Smearing bounds for an electron gas

Point charges Z fill space on a rigid background of charge density −3/(4πr_s³), with Coulomb forces, in Hartree units. We bound the ground-state energy per particle, ε, at r_s = 0.8, 4, 20 and 60.

Species | Fixed share | Z | Principal masses | Statistics
A | 1 | 1 | 1, 1, 5 | Fermi, one flavour

Bounds are rounded outwards (lower ones down, upper ones up). Gaps come from the printed numbers.

Following Lieb and Narnhofer, smear each charge over a radius R, with a share Q(y) of it within yR. By Newton's theorem that lowers the repulsion, and with the self-energies Z²α/R added the electrostatic energy is positive. Here α = (1 + ∫₀¹Q²/y² dy)/2. The background costs ZβR²/(2r_s³) more, with β = ∫₀¹y² dQ. The best R = r_s∛(Zα/β) bounds the potential energy by −cZ^(5/3)/r_s, where c = (3/2)∛(α²β).

(a) The density ∝ y²(1 + 3y)(1 − y)² has Q = (168/23)y⁵ + (140/23)y⁶ − (600/23)y⁷ + (315/23)y⁸, so Q²/y² = (28224/529)y⁸ + (47040/529)y⁹ − (182000/529)y¹⁰ − (62160/529)y¹¹ + (448200/529)y¹² − (378000/529)y¹³ + (99225/529)y¹⁴. Then 2α = 1 + 3136/529 + 4704/529 − 182000/5819 − 5180/529 + 448200/6877 − 27000/529 + 6615/529 = 105172/75647, and β = 120/23 + 105/23 − 1400/69 + 252/23 = 31/69. So ∛(α/β) = 1.157 and c ≤ 0.9016.

(b) The density ∝ y³(1 + 2y)(1 − y⁶) has Q = (182/235)y⁶ + (312/235)y⁷ − (91/235)y¹² − (168/235)y¹³, so Q²/y² = (33124/55225)y¹⁰ + (113568/55225)y¹¹ + (97344/55225)y¹² − (33124/55225)y¹⁶ − (117936/55225)y¹⁷ − (104832/55225)y¹⁸ + (8281/55225)y²² + (30576/55225)y²³ + (28224/55225)y²⁴. Then 2α = 1 + 33124/607475 + 9464/55225 + 7488/55225 − 33124/938825 − 6552/55225 − 104832/1049275 + 8281/1270175 + 1274/55225 + 28224/1380625 = 130614198806/112823294375, and β = 273/470 + 728/705 − 78/235 − 728/1175 = 4667/7050. So ∛(α/β) = 0.9562 and c ≤ 0.9080.

(c) The density ∝ y²(1 + y)(1 − y²) has Q = (168/83)y⁵ + (140/83)y⁶ − (120/83)y⁷ − (105/83)y⁸, so Q²/y² = (28224/6889)y⁸ + (47040/6889)y⁹ − (20720/6889)y¹⁰ − (68880/6889)y¹¹ − (15000/6889)y¹² + (25200/6889)y¹³ + (11025/6889)y¹⁴. Then 2α = 1 + 3136/6889 + 4704/6889 − 20720/75779 − 5740/6889 − 15000/89557 + 1800/6889 + 735/6889 = 1213572/985127, and β = 120/83 + 105/83 − 280/249 − 84/83 = 143/249. So ∛(α/β) = 1.024 and c ≤ 0.9027.

The uniform ball has α = β = 3/5 and c = 9/10, the best of these. Ideal Fermi seas, with the masses' geometric mean, bound the kinetic energy by 1.0257/r_s². From above, fermions take the best of a Fermi sea and a polarized determinant of Gaussians on a bcc lattice.

r_s | 0.8 | 4 | 20 | 60
ε ≥, (a) | 0.475 | −0.1613 | −0.04252 | −0.01475
ε ≥, (b) | 0.467 | −0.1629 | −0.04284 | −0.01485
ε ≥, (c) | 0.474 | −0.1616 | −0.04258 | −0.01477
ε ≥, uniform balls | 0.477 | −0.1609 | −0.04244 | −0.01472
ε ≤ | 0.920 (sea) | −0.0724 (sea) | −0.03042 (crystal) | −0.01216 (crystal)
best gap/(0.9/r_s) | 39% | 39% | 27% | 17%